A Bose mixture of 4 + 2 particles with masses 1 and 1

In the 3D continuum (ħ = 1), 4 bosons A of mass 1 and 2 bosons B of mass 1 attract through −g/r, with g = 1 for AA, 2 for BB and 3 for AB. Bound the lowest energy E at zero total momentum.

Final and intermediate bounds are rounded outwards (lower ones down, upper ones up). Gaps come from the printed bounds.

1. Sharing the kinetic energy. Give like pairs k = (pᵢ − pⱼ)/2, and unlike ones, with i in A, k = xpᵢ − ypⱼ, where x + y = 1. Each k is conjugate to its pair's separation, so if the kinetic energy is Σ ak², H is a sum of hydrogen atoms, each at least −g²/(4a). Let S and S′ be each species' sum of p², and ±Q its total momentum. Then Σ k² is (4S − Q²)/4 over AA, (2S′ − Q²)/4 over BB, and 2x²S + 4y²S′ + 2xyQ² over AB. Matching the kinetic energy fixes the three a. The best x below comes from a scan.
x = 1/2: (1/3)(4S − Q²)/4 + (1/3)(2S′ − Q²)/4 + (1/3)(S/2 + S′ + Q²/2) = S/2 + S′/2,
so E ≥ −(6·1²/(1/3) + 2²/(1/3) + 8·3²/(1/3))/4 = −61.5.
x = 5/8: (23/121)(4S − Q²)/4 + (67/121)(2S′ − Q²)/4 + (48/121)(25S/32 + 9S′/16 + 15Q²/32) = S/2 + S′/2,
so E ≥ −(6·1²/(23/121) + 2²/(67/121) + 8·3²/(48/121))/4 ≥ −55.08.

2. Local energy. For ψ > 0, E is at least the least Hψ/ψ (Barta). Take a product of e^(−cr) over pairs, with c = μg and μ the reduced mass. Every 1/r cancels, each pair leaves −c²/(2μ), and each angle leaves −w cos θ, with w the product of the corner's two c over its mass. Maximize each triangle's three angles together. With unit vectors eᵢ along the opposite sides, taken round the triangle, Σ wᵢ cos θᵢ = w₁w₂w₃(Σ 1/wᵢ² − |Σ eᵢ/wᵢ|²)/2. Drop the square, unless one 1/w outweighs the other two: then the maximum is on a line, the two larger w less the smallest. Here c = 1/2 for AA, 1 for BB and 3/2 for AB, and the pairs leave −6·(1/4) − 1 − 8·(9/4) = −41/2.
Four triangles AAA: w = 1/4, 1/4, 1/4 give at most 3·(1/4)/2 = 0.375
Twelve triangles AAB: w = 3/4, 3/4, 9/4 give at most ((9/4)·(3/4)/(3/4) + (9/4)·(3/4)/(3/4) + (3/4)·(3/4)/(9/4))/2 = 2.375
Four triangles ABB: w = 9/4, 3/2, 3/2 give at most ((9/4)·(3/2)/(3/2) + (9/4)·(3/2)/(3/2) + (3/2)·(3/2)/(9/4))/2 = 2.75
So E ≥ −41/2 − 4·0.375 − 12·2.375 − 4·2.75 = −61.5.

3. Product states. Any state bounds E from above, by −V²/(4T) after the best dilation, where V is its attraction and T its kinetic energy less the centre of mass's. N particles of mass m add N(1/m − 1/6)⟨p²⟩/2 to T. Clouds from e^(−ar) and e^(−br) have ⟨1/r₁₂⟩ = ab(a² + 3ab + b²)/(a + b)³, which is 5a/8 at a = b. For e^(−ar²/2) and e^(−br²/2) it's 2√(ab/(π(a + b))). T is 5/3 of an A's ⟨p²⟩ plus 5/6 of a B's.
With A in e^(−6r) and B in e^(−7r), T = (5/3)·36 + (5/6)·49 = 605/6 and V = 6·5·6/8 + 2·5·7/8 + 24·6·7·(6² + 3·6·7 + 7²)/13³ ≥ 128.05. So E ≤ −128.05²/(4·(605/6)) ≤ −40.65.
With A in e^(−3r²/2) and B in e^(−2r²), T = 1.5·((5/3)·3 + (5/6)·4) = 25/2 and V = (2/√π)(6·√(3/2) + 2·√2 + 24·√(12/7)) ≥ 46.940. So E ≤ −46.940²/(4·(25/2)) ≤ −44.06.

Result: −55.08 ≤ E ≤ −44.06. Relative to the trial state's total binding, 44.06, the gaps are 39.6% (shared kinetic energy at x = 1/2), 25.0% (shared kinetic energy at x = 5/8) and 39.6% (local energy). Alone, each species' energy is at least −N²(N − 1)mg²/16 (Hall–Post), or −3 − 1 in all, so mixing gains at least 40.06.

Second case. 4 bosons A of mass 1 and 2 bosons B of mass 1 attract through −g/r, with g = 3 for AA, 2 for BB and 1 for AB.

1. Sharing the kinetic energy.
x = 1/2: (1/3)(4S − Q²)/4 + (1/3)(2S′ − Q²)/4 + (1/3)(S/2 + S′ + Q²/2) = S/2 + S′/2,
so E ≥ −(6·3²/(1/3) + 2²/(1/3) + 8·1²/(1/3))/4 = −49.5.
x = 0.42: (2459/6241)(4S − Q²)/4 + (1195/6241)(2S′ − Q²)/4 + (1875/6241)(0.3528S + 1.3456S′ + 0.4872Q²) = S/2 + S′/2,
so E ≥ −(6·3²/(2459/6241) + 2²/(1195/6241) + 8·1²/(1875/6241))/4 ≥ −46.15.

2. Local energy. Here c = 3/2 for AA, 1 for BB and 1/2 for AB, and the pairs leave −6·(9/4) − 1 − 8·(1/4) = −33/2.
Four triangles AAA: w = 9/4, 9/4, 9/4 give at most 3·(9/4)/2 = 3.375
Twelve triangles AAB: w = 3/4, 3/4, 1/4 give at most 3/4 + 3/4 − 1/4 = 1.25
Four triangles ABB: w = 1/4, 1/2, 1/2 give at most 1/2 + 1/2 − 1/4 = 0.75
So E ≥ −33/2 − 4·3.375 − 12·1.25 − 4·0.75 = −48.

3. Product states. T is 5/3 of an A's ⟨p²⟩ plus 5/6 of a B's.
With A in e^(−4r) and B in e^(−3r), T = (5/3)·16 + (5/6)·9 = 205/6 and V = 18·5·4/8 + 2·5·3/8 + 8·4·3·(4² + 3·4·3 + 3²)/7³ ≥ 65.822. So E ≤ −65.822²/(4·(205/6)) ≤ −31.70.
With A in e^(−7r²/2) and B in e^(−2r²), T = 1.5·((5/3)·7 + (5/6)·4) = 45/2 and V = (2/√π)(18·√(7/2) + 2·√2 + 8·√(28/11)) ≥ 55.591. So E ≤ −55.591²/(4·(45/2)) ≤ −34.33.

Result: −46.15 ≤ E ≤ −34.33. Relative to the trial state's total binding, 34.33, the gaps are 44.2% (shared kinetic energy at x = 1/2), 34.4% (shared kinetic energy at x = 0.42) and 39.8% (local energy). Alone, each species' energy is at least −N²(N − 1)mg²/16 (Hall–Post), or −27 − 1 in all, so mixing gains at least 6.33.

Third case. 4 bosons A of mass 1 and 2 bosons B of mass 1 attract through −g/r, with g = 4 for AA, 1 for BB and 2 for AB.

1. Sharing the kinetic energy.
x = 1/2: (1/3)(4S − Q²)/4 + (1/3)(2S′ − Q²)/4 + (1/3)(S/2 + S′ + Q²/2) = S/2 + S′/2,
so E ≥ −(6·4²/(1/3) + 1²/(1/3) + 8·2²/(1/3))/4 = −387/4 ≥ −96.8.
x = 3/8: (71/169)(4S − Q²)/4 + (19/169)(2S′ − Q²)/4 + (48/169)(9S/32 + 25S′/16 + 15Q²/32) = S/2 + S′/2,
so E ≥ −(6·4²/(71/169) + 1²/(19/169) + 8·2²/(48/169))/4 ≥ −87.6.

2. Local energy. Here c = 2 for AA, 1/2 for BB and 1 for AB, and the pairs leave −6·4 − 1/4 − 8 = −129/4.
Four triangles AAA: w = 4, 4, 4 give at most 3·4/2 = 6
Twelve triangles AAB: w = 2, 2, 1 give at most 2 + 2 − 1 = 3
Four triangles ABB: w = 1, 1/2, 1/2 give at most ((1/2)/(1/2) + (1/2)/(1/2) + (1/2)·(1/2))/2 = 1.125
So E ≥ −129/4 − 4·6 − 12·3 − 4·1.125 = −387/4 ≥ −96.8.

3. Product states. T is 5/3 of an A's ⟨p²⟩ plus 5/6 of a B's.
With A in e^(−5r) and B in e^(−4r), T = (5/3)·25 + (5/6)·16 = 55 and V = 24·5·5/8 + 5·4/8 + 16·5·4·(5² + 3·5·4 + 4²)/9³ ≥ 121.83. So E ≤ −121.83²/(4·55) ≤ −67.4.
With A in e^(−3r²/2) and B in e^(−r²), T = 1.5·((5/3)·3 + (5/6)·2) = 10 and V = (2/√π)(24·√(3/2) + √1 + 16·√1.2) ≥ 54.073. So E ≤ −54.073²/(4·10) ≤ −73.0.

Result: −87.6 ≤ E ≤ −73.0. Relative to the trial state's total binding, 73.0, the gaps are 32.6% (shared kinetic energy at x = 1/2), 20.0% (shared kinetic energy at x = 3/8) and 32.6% (local energy). Alone, each species' energy is at least −N²(N − 1)mg²/16 (Hall–Post), or −48 − 1/4 in all, so mixing gains at least 24.7.